Closing an energy window from both sides: the valence electrons of gallane with its Ga–H4 bond stretched to 3.10 Å

Gallane (GaH₃, SMILES [GaH3]), with its Ga–H4 bond stretched from 1.57 to 3.10 Å. Bond lengths in Å: Ga–H2, Ga–H3 1.57. We keep 6 electrons in 7 delocalized RHF/def2-SVP orbitals, named by their main parts, and freeze the other 28. Filled in the mean field: 1 = σ(Ga–H2) + σ(Ga–H3), 2 = σ(Ga–H2) − σ(Ga–H3), 3 = σ(Ga–H4). Empty: 4 = p(Ga), 5 = σ*(Ga–H4), 6 = σ*(Ga–H4) − σ*(Ga–H2) − σ*(Ga–H3), 7 = σ*(Ga–H2) − σ*(Ga–H3).

H = Σ h_pq E_pq + ½ Σ (pq|rs)(E_pq E_rs − δ_qr E_ps), where E_pq = a_p†a_q + b_p†b_q, and a and b annihilate up and down electrons. Our bounds are for this finite model, defined by these rounded integrals, with h_pq = h_qp, (pq|rs) = (qp|rs) = (rs|pq) and all others zero. Repulsion integrals under 15 were replaced by their mean field. All energies are in millihartree.
h11 = −1987, h22 = −1843, h33 = −1395, h44 = −1482, h55 = −1433, h66 = −1390, h77 = −1251, h13 = 38, h15 = −25, h16 = 25, h27 = 43, h35 = −148, h36 = −22, h56 = 61
(11|11) = 382, (11|22) = 376, (11|33) = 193, (11|44) = 300, (11|55) = 251, (11|66) = 372, (11|77) = 334, (22|22) = 394, (22|33) = 181, (22|44) = 274, (22|55) = 236, (22|66) = 370, (22|77) = 340, (33|33) = 366, (33|44) = 199, (33|55) = 328, (33|66) = 184, (33|77) = 206, (44|44) = 317, (44|55) = 248, (44|66) = 284, (44|77) = 276, (55|55) = 338, (55|66) = 235, (55|77) = 258, (66|66) = 388, (66|77) = 324, (77|77) = 333
(12|12) = 142, (13|13) = 18, (14|14) = 40, (15|15) = 31, (16|16) = 60, (17|17) = 39, (25|25) = 19, (26|26) = 72, (27|27) = 60, (35|35) = 118, (37|37) = 15, (45|45) = 21, (46|46) = 25, (56|56) = 18, (57|57) = 39, (67|67) = 69
(11|13) = −29, (11|27) = −26, (11|35) = 66, (11|56) = −29, (22|13) = −35, (22|15) = −22, (22|16) = 28, (22|27) = −50, (22|35) = 63, (22|56) = −41, (33|13) = 30, (33|15) = 18, (33|27) = 17, (33|35) = −89, (33|56) = 26, (44|15) = 25, (44|16) = −35, (44|27) = 20, (44|35) = 56, (55|13) = 23, (55|15) = 27, (55|27) = 18, (55|35) = −34, (66|13) = −36, (66|15) = −25, (66|27) = −50, (66|35) = 58, (66|56) = −33, (77|16) = 20, (77|27) = −19, (77|35) = 61, (77|56) = −29
(12|17) = −25, (12|23) = −32, (12|25) = −34, (12|26) = 80, (12|37) = 34, (12|57) = 60, (12|67) = −87, (13|15) = 20, (13|27) = 23, (14|45) = 20, (14|46) = −27, (15|27) = 35, (16|27) = −39, (16|36) = −16, (16|56) = −18, (17|23) = 15, (17|25) = 24, (17|26) = −38, (17|67) = 33, (23|26) = −22, (23|67) = 24, (25|26) = −29, (25|67) = 29, (26|37) = 22, (26|57) = 35, (26|67) = −63, (27|56) = 20, (35|56) = −21, (37|57) = 23, (37|67) = −20, (57|67) = −35

We want a narrow window on the energy E of the lowest singlet. Is the lower bound or the trial state more at fault? The variational 2-RDM (two-electron reduced density matrix) lower bound, or bootstrap, is a semidefinite program. Its unknowns are the one- and two-body moments (expectation values), and it minimizes ⟨H⟩ under conditions that the true state meets. The moments that it finds, the minimizer, need not be those of any state. They can be taken real, and averaged over spin rotations and the changes of orbitals' signs that leave H unchanged. We start with the sum rules ⟨N⟩ = 6, ⟨E_pq N⟩ = 6⟨E_pq⟩ and ⟨S²⟩ = 0, and with ⟨O†O⟩ ≥ 0 for every O that removes two electrons (the P condition), adds two (Q) or moves one (G). At each step we try further conditions, going on to larger ones, up to a limit, if none gains much. We shortlist them by their results, and from that list keep the cheapest that gains at least three quarters as much as the best. We then try some larger trial states, and take the smallest that would gain more than that condition did. As if full CI were out of reach, we allow at most 416 coefficients.

For orbital 1, say, α1 = a1†a1, β1 = b1†b1, α1′ = 1 − α1, n1 = E11, m1 = 2 − n1, S1 is its spin, and z1, s1 and d1 project on zero, single and double occupation. A configuration lists the number of electrons in each orbital. The upper bound comes from a cheap configuration-interaction (CI) trial state, here CI in the configurations 2220000, 2200200, 2020020, 1120011, 1120101, 2020002 and 0220020, at −6687.079. Its main configurations, with their weights rounded down, are 2220000 88.1%, 2200200 10.4%, 1120011 0.38%, 2020020 0.35%, 2020002 0.24%, 1120101 0.21%. We start from the minimizer's likeliest configuration, and add others, now and later, in order of their gains in perturbation theory. Numbers are computed in floating point unless they are called proved. Proved bounds are rounded outwards. Unproved energies and gains can be off by 1 in their last digit, as we round them so that they add up. Working uses the printed numbers, an expectation value given without working uses the unrounded moments, and a 0 may be a small number rounded.

Step 1. P, Q and G give −6717.689, which leaves a gap of 30.610. We show a few of the moments, rounded, in units of 10⁻⁴. We mostly pick ones that differ a lot from the trial state's, or that a test below depends on.
moment | meaning | trial state | minimizer
d4 | p(Ga) doubly occupied | 0 | 147
m3 | holes in σ(Ga–H4) | 2087 | 3014
n4 | electrons in p(Ga) | 0 | 313
n5 | electrons in σ*(Ga–H4) | 2109 | 2891
S3·S4 | spin correlation of σ(Ga–H4) and p(Ga) | 0 | −39
E53² | a pair from σ(Ga–H4) to σ*(Ga–H4) | −6067 | −6683
E62E73 | electrons from orbital 2 to orbital 6 and from σ(Ga–H4) to orbital 7 | 0 | −1681
Against the trial state, the minimizer changes the terms of H that move no electrons by +43.89. Among the others, it saves most on moving two electrons from orbital 2 and σ(Ga–H4) to orbitals 6 and 7 (−7.40), then a pair from σ(Ga–H4) to σ*(Ga–H4) (−7.26), then a pair from orbital 1 to p(Ga) (−7.02).
With K = n4 + n5 + n6 + n7 electrons excited, ⟨K(K − 1)⟩/⟨K⟩ would be 1 for double excitations alone. It is 1.00 in the trial state and 1.76 in the minimizer, whose excitations come in larger bunches.

Erdahl's T1 condition is ⟨O†O + OO†⟩ ≥ 0 for any sum O of products of three annihilators. The three-body terms cancel. T2 is like T1, but for products of a creator followed by two annihilators. The negative eigenvalues of the whole T1 matrix, over spin orbitals, add up to −4951 in those units, with most weight on products of the orbitals 146 (6%), 167 (5%), 126 (5%) and 156 (5%). Those of T2 add up to −27114, led by 2†16 (2%), 3†16 (2%), 2†17 (2%) and 7†26 (2%).

To find the numbered tests, we scan thousands of simple inequalities at the minimizer, and pick a few that it breaks, favouring short ones with a large estimated gain.

(1) The spin of σ(Ga–H4) can couple to p(Ga) only while that holds one electron, and S3·S4 is −¾ in a singlet and ¼ in a triplet. So S3·S4 ≥ −¾ s4.
⟨¾ s4 + S3·S4⟩ = ¾(19) + (−39) = −24.75, which is impossible. The trial state gives 0.

(2) W = S3·S4 − S4·S6 vanishes unless p(Ga) has an unpaired electron. If only orbital 3 has one too, W ≥ −¾, and if only 6 has, W ≥ −¼. If both have, W is 0 in the quartet and ±½√3 in the doublets. So, rounding down, W ≥ −⅞ s4.
⟨⅞ s4 + S3·S4 − S4·S6⟩ = ⅞(19) + (−39) − 13 ≈ −35, which is impossible. The trial state gives 0.

Braces limit O to some orbitals. Three sets in braces give the orbitals for each of O's three factors. Doublet or quartet limits O to that spin.
A condition's cost is its number of Lagrange multipliers: one for an equation or inequality, and r(r + 1)/2 for each spin block with r rows, which makes 3724 for P, Q and G. Its least eigenvalue is that of its matrix at the current minimizer, in the moments' units, with a row for each distinct product of operators. Its gain is the rise in the bound when we add it and solve again.
To search for good orbitals for a type of condition, we estimate the gains of many choices, solve with up to three of the most promising, and list the best. Other candidates may just take the orbitals of a numbered test. In all we solve with 14 conditions, and list 7.
condition | cost | least eigenvalue | gain
(2) alone | 1 | – | 0.120
(1) alone | 1 | – | 0.080
quartet T1 on {1,3,4,5,6} | 55 | −40 | 0.271
T2 on {1,3,5,6}†{1}{2,7} | 172 | −63 | 0.981
(2) for every choice of orbitals | 210 | – | 0.145
T1 on {3,4,5,6} | 220 | −58 | 0.788
doublet T1 on {1,7}{2,6}{2,5,6,7} | 253 | −109 | 1.975
We keep doublet T1 on {1,7}{2,6}{2,5,6,7}, and the gap falls to 28.635.

We can also lower the upper bound. The trial state has 9 coefficients, one for each spin-adapted configuration, and we try some with more.
trial state | coefficients | fall in energy
CISD (up to two electrons moved from 2220000) | 91 | 11.104
multireference CISD (up to two electrons moved from 2220000 or 2200200) | 148 | 15.491
CISDT (up to three electrons moved from 2220000) | 255 | 12.797
multireference CISD (up to two electrons moved from 2220000, 2200200 or 1120011) | 301 | 15.997
We move to CISD (up to two electrons moved from 2220000), at −6698.183, and the gap falls to 17.531.

Step 2.
moment | meaning | trial state | minimizer
d4 | p(Ga) doubly occupied | 20 | 140
m3 | holes in σ(Ga–H4) | 2331 | 2979
n4 | electrons in p(Ga) | 39 | 303
z1 | orbital 1 empty | 41 | 149
E53² | a pair from σ(Ga–H4) to σ*(Ga–H4) | −6174 | −6743
⟨K(K − 1)⟩/⟨K⟩ is 1.66, against 0.98 in the trial state.

The negative eigenvalues of T1 add up to −3555, led by 235 (5%), 146 (5%), 357 (5%) and 135 (5%). Those of T2 add up to −19638, led by 2†35 (3%), 3†15 (2%), 2†16 (2%) and 6†35 (2%).

(3) An odd number of electrons in orbital 2 leaves a net spin. With Y = m2 − 1 and T = 2 S1 + S2, Y + 2Tz is odd, so its square is at least 1, and averaging over rotations gives 3Y² + 4T² ≥ 3.
⟨Y²⟩ = ⟨1 − m2 + 2 z2⟩ = 10000 − 567 + 2(189) = 9811
⟨T²⟩ = ⟨3 s1 + ¾ s2 + 4 S1·S2⟩ = 3(49) + ¾(188) + 4(−50) = 88
⟨3Y² + 4T² − 3⟩ = 3(9811) + 4(88) − 30000 = −215, which is impossible. The trial state gives 188.

(4) This tests the amplitude for moving an electron from σ(Ga–H4) to σ*(Ga–H4) with the T2 operators u = b4†a4b5, v = α4a3 and w = β4a3, writing (u,v) for ⟨u†v + vu†⟩.
(u,u) = ⟨α4β4′β5 + α4′β4β5′⟩ = ⟨½ n4 − d4 − ⅔ S4·S5⟩ = ½(303) − 140 − ⅔(4) ≈ 8.8
(v,v) = ⟨α3α4 + α3′α4⟩ = ⟨½ n4⟩ = ½(303) = 151.5
(w,w) = ⟨α3β4 + α3′β4⟩ = ⟨½ n4⟩ = ½(303) = 151.5
(u,v) = ⟨a4†b5†b4a3⟩ = ⟨⅙ E53n4 + ⅓ E43E54⟩ = ⅙(−35) + ⅓(−79) ≈ −32
(u,w) = ⟨−a4†b5†b4a3⟩ = ⟨−⅙ E53n4 − ⅓ E43E54⟩ = −⅙(−35) − ⅓(−79) ≈ 32
(v,w) = ⟨α4β4⟩ = ⟨d4⟩ = 140
For O = u + v − w, (O,O) = 8.8 + 151.5 + 151.5 + 2(−32) − 2(32) − 2(140) ≈ −96, which is impossible. The trial state gives 0.

We can ask that a few orbitals have a positive reduced density matrix, with only the electron numbers and spins that the other orbitals can complete. Its higher moments are new unknowns, shared with any other condition on those orbitals. A density matrix has a row for each allowed state. Higher moments are chosen to make the least eigenvalue as large as possible, even where kept conditions share them.
We solve with 16 conditions, and list 9.
condition | cost | least eigenvalue | gain
T2 on {4}†{4}{3,5} | 13 | −40 | 0.174
density matrix of {1,2} | 15 | −2.3 | 0.068
(3) for every choice of orbitals | 42 | – | 0.101
quartet T1 on {1,3,4,5,6} | 55 | −27 | 0.118
density matrix of {1,2,4} | 105 | −7.2 | 0.641
density matrix of {3,4,5} | 105 | −4.2 | 0.191
T2 on {1,3,5,6}†{1}{2,7} | 172 | −46 | 0.501
T2 on {1,3,5}†{3,5}{3,5,6} | 345 | −68 | 0.588
doublet T1 on {2,3}{3,5}{1,2,5,6,7} | 435 | −75 | 1.120
We keep doublet T1 on {2,3}{3,5}{1,2,5,6,7}, and the gap falls to 16.411.

trial state | coefficients | fall in energy
the same CI with 2000220, 1100211 and 2000202 added | 95 | 2.108
the same CI with 2000220, 1100211, 2000202, 0200220, 2100111, 1110201, 0202200 and 2010210 added | 102 | 3.870
multireference CISD (up to two electrons moved from 2220000 or 2200200) | 148 | 4.387
multireference CISD (up to two electrons moved from 2220000, 2200200 or 2210100) | 187 | 4.589
We move to the same CI with 2000220, 1100211 and 2000202 added, at −6700.291, and the gap falls to 14.303.

Step 3.
moment | meaning | trial state | minimizer
n4 | electrons in p(Ga) | 39 | 302
z1 | orbital 1 empty | 40 | 140
m1m3 | holes in orbital 1 times holes in σ(Ga–H4) | 22 | 469
S1·S7 | spin correlation of orbital 1 and orbital 7 | 8 | 20
E51E72 | electrons from orbital 1 to σ*(Ga–H4) and from orbital 2 to orbital 7 | −735 | −1180
Against the trial state, the minimizer changes the terms of H that move no electrons by +25.14. Among the others, it saves most on moving two electrons from orbitals 1 and 2 to σ*(Ga–H4) and orbital 7 (−3.58), then a pair from σ(Ga–H4) to σ*(Ga–H4) (−3.53), then a pair from orbital 1 to p(Ga) (−3.50).
⟨K(K − 1)⟩/⟨K⟩ is 1.59, against 1.02 in the trial state.

The negative eigenvalues of T1 add up to −2489, led by 146 (4%), 167 (4%), 135 (4%) and 156 (4%). Those of T2 add up to −14999, led by 3†15 (3%), 5†36 (2%), 2†15 (2%) and 3†16 (2%).

(5) W = S1·S2 − S1·S7 vanishes unless orbital 1 has an unpaired electron. If only orbital 2 has one too, W ≥ −¾, and if only 7 has, W ≥ −¼. If both have, W is 0 in the quartet and ±½√3 in the doublets. So, rounding down, W ≥ −⅞ s1.
⟨⅞ s1 + S1·S2 − S1·S7⟩ = ⅞(50) + (−49) − 20 = −25.25, which is impossible. The trial state gives 15.4. Mixing in 25.25/40.65 ≈ 62% of the trial state would repair it, so alone it can close at most that much of the gap.

(6) This tests the amplitude for moving an electron from orbital 1 to σ*(Ga–H4) with the T2 operators u = b1†a1a2, v = b1†a2a5 and w = b2†a1a6.
(u,u) = ⟨α1β1′α2 + α1′β1α2′⟩ = ⟨½ m1 − z1 + ⅔ S1·S2⟩ = ½(329) − 140 + ⅔(−49) ≈ −8.2, which is already impossible
(v,v) = ⟨β1′α2α5 + β1α2′α5′⟩ = ⟨½ m2 − ¼ m1m2 + ¼ m1n5 − ¼ m2n5 + ⅓ S1·S2 + ⅓ S1·S5 + ⅓ S2·S5⟩ = ½(524) − ¼(447) + ¼(371) − ¼(364) + ⅓(−49) + ⅓(−9) + ⅓(7) = 135
(w,w) = ⟨α1β2′α6 + α1′β2α6′⟩ = ⟨½ m1 − ¼ m1m2 − ¼ m1n6 + ¼ m2n6 + ⅓ S1·S2 + ⅓ S1·S6 + ⅓ S2·S6⟩ = ½(329) − ¼(447) − ¼(394) + ¼(575) + ⅓(−49) + ⅓(1) + ⅓(−27) = 73
(u,v) = ⟨−a5†a1β1′ + a5†a1α2′⟩ = ⟨−½ E51m1 + ⅙ E51m2 + ⅙ E52E21⟩ = −½(−31) + ⅙(31) + ⅙(51) ≈ 29.2
(u,w) = ⟨−a6†b1†b2a2⟩ = ⟨−½ E12E62⟩ = −½(−25) = 12.5
(v,w) = 0
For O = 6u − v − w, (O,O) = 36(−8.2) + 135 + 73 − 12(29.2) − 12(12.5) + 2(0) ≈ −588, which is impossible. The trial state gives 369.

We solve with 13 conditions, and list 8.
condition | cost | least eigenvalue | gain
(5) alone | 1 | – | 0.098
(6) with any coefficients | 6 | −15 | 0.177
density matrix of {1,2,4} | 105 | −6.2 | 0.481
density matrix of {1,3,5} | 105 | −5.9 | 0.498
T1 on {3,4,5,6} | 220 | −48 | 0.503
quartet T1 | 630 | −20 | 0.161
density matrix of {1,2,5,6} | 902 | −1.6 | 1.155
doublet T2 on {1,3,5}†{1,3,5,6}{1,3,5,6} | 1176 | −89 | 0.897
We keep the density matrix of {1,2,5,6}, and the gap falls to 13.148.

trial state | coefficients | fall in energy
the same CI with 0200220, 2100111 and 1110201 added | 100 | 1.150
the same CI with 0200220, 2100111, 1110201, 0202200, 2010210, 0200202, 1202100 and 0020022 added | 105 | 2.175
multireference CISD (up to two electrons moved from 2220000 or 2200200) | 148 | 2.279
CI with at most two singly occupied orbitals | 245 | −10.872
We move to the same CI with 0200220, 2100111, 1110201, 0202200, 2010210, 0200202, 1202100 and 0020022 added, at −6702.466, and the gap falls to 10.973.

Step 4.
moment | meaning | trial state | minimizer
d4 | p(Ga) doubly occupied | 26 | 135
n4 | electrons in p(Ga) | 52 | 303
m3n4 | holes in σ(Ga–H4) times electrons in p(Ga) | 27 | 457
E43E54 | electrons from σ(Ga–H4) to p(Ga) and from p(Ga) to σ*(Ga–H4) | 1 | −44
E62E73 | electrons from orbital 2 to orbital 6 and from σ(Ga–H4) to orbital 7 | −753 | −1440
⟨K(K − 1)⟩/⟨K⟩ is 1.56, against 1.04 in the trial state.

The negative eigenvalues of T1 add up to −1933, led by 135 (4%), 126 (4%), 267 (4%) and 146 (4%). Those of T2 add up to −12155, led by 3†15 (2%), 3†16 (2%), 6†17 (2%) and 7†27 (2%).

(7) This tests the amplitude for moving an electron from σ(Ga–H4) to σ*(Ga–H4) with the T2 operators u = b4†a3a4 and v = b4†a4a5.
(u,u) = ⟨α3α4β4′ + α3′α4′β4⟩ = ⟨½ n4 − d4 + ⅔ S3·S4⟩ = ½(303) − 135 + ⅔(−44) ≈ −12.8, which is already impossible
(v,v) = ⟨α4β4′α5 + α4′β4α5′⟩ = ⟨½ n4 − d4 + ⅔ S4·S5⟩ = ½(303) − 135 + ⅔(4) ≈ 19.2
(u,v) = ⟨−a5†a3α4 + a5†a3β4⟩ = ⟨⅙ E53n4 + ⅓ E43E54⟩ = ⅙(−77) + ⅓(−44) = −27.5
For O = u + v, (O,O) = −12.8 + 19.2 + 2(−27.5) ≈ −49, which is impossible. The trial state gives 0.

We solve with 13 conditions, and list 6.
condition | cost | least eigenvalue | gain
(7) with any coefficients | 3 | −29 | 0.195
doublet T1 on {2,7}{1,4,5}{1,4,6} | 406 | −44 | 1.161
T1 on {1,3,4,5,6} | 875 | −48 | 0.922
density matrix of {1,3,5,6} | 902 | −2.2 | 2.556
doublet T2 on {1,3,5}†{1,3,5,6}{1,3,5,6} | 1176 | −65 | 0.550
doublet T2 on {1,2,3,5,6,7}†{3,5,6}{3,5,6} | 1485 | −56 | 0.485
We keep the density matrix of {1,3,5,6}, and the gap falls to 8.417.

trial state | coefficients | fall in energy
the same CI with 1200120, 2010102 and 1022010 added | 108 | 0.257
the same CI with 1200120, 2010102, 1022010, 1110111, 0120111, 0020112, 0210120 and 1110021 added | 119 | 0.476
multireference CISD (up to two electrons moved from 2220000 or 2200200) | 148 | 0.104
multireference CISD (up to two electrons moved from 2220000, 2200200 or 2210100) | 187 | 0.306
The condition gained more, so the trial state stays.

We stop here, at our limit of four steps.

T2′ extends T2 by letting each of its two squares add its own single annihilators, on any of the same orbitals, to O.
These four additions cost 2492. Leaving out each addition in turn would lose 0.077, 0.285, 1.393 and 2.556. For comparison, with the last trial state, P, Q and G would leave 5.272 with all of T1 at a cost of 6958, or 1.350 with all of T2′ at a cost of 74781.

For the conditions that we kept, the Lagrange multipliers write H as a constant plus terms with nonnegative expectation values (a sum-of-squares certificate, too long to print). Rounding them and the trial state, checking in exact arithmetic and rounding the result outwards proves −6710.883 ≤ E ≤ −6702.466.
Evaluating the certificate in the trial state shows where the remaining gap is, rounded so as to add up: 2.000 in P, 0.986 in Q, 3.149 in G, 0.415 in doublet T1 on {1,7}{2,6}{2,5,6,7}, 0.373 in doublet T1 on {2,3}{3,5}{1,2,5,6,7}, 0.820 in the density matrix of {1,2,5,6} and 0.674 in the density matrix of {1,3,5,6}. Full CI, which is affordable here, gives −6703.447, so 0.981 of the gap is the trial state's own error.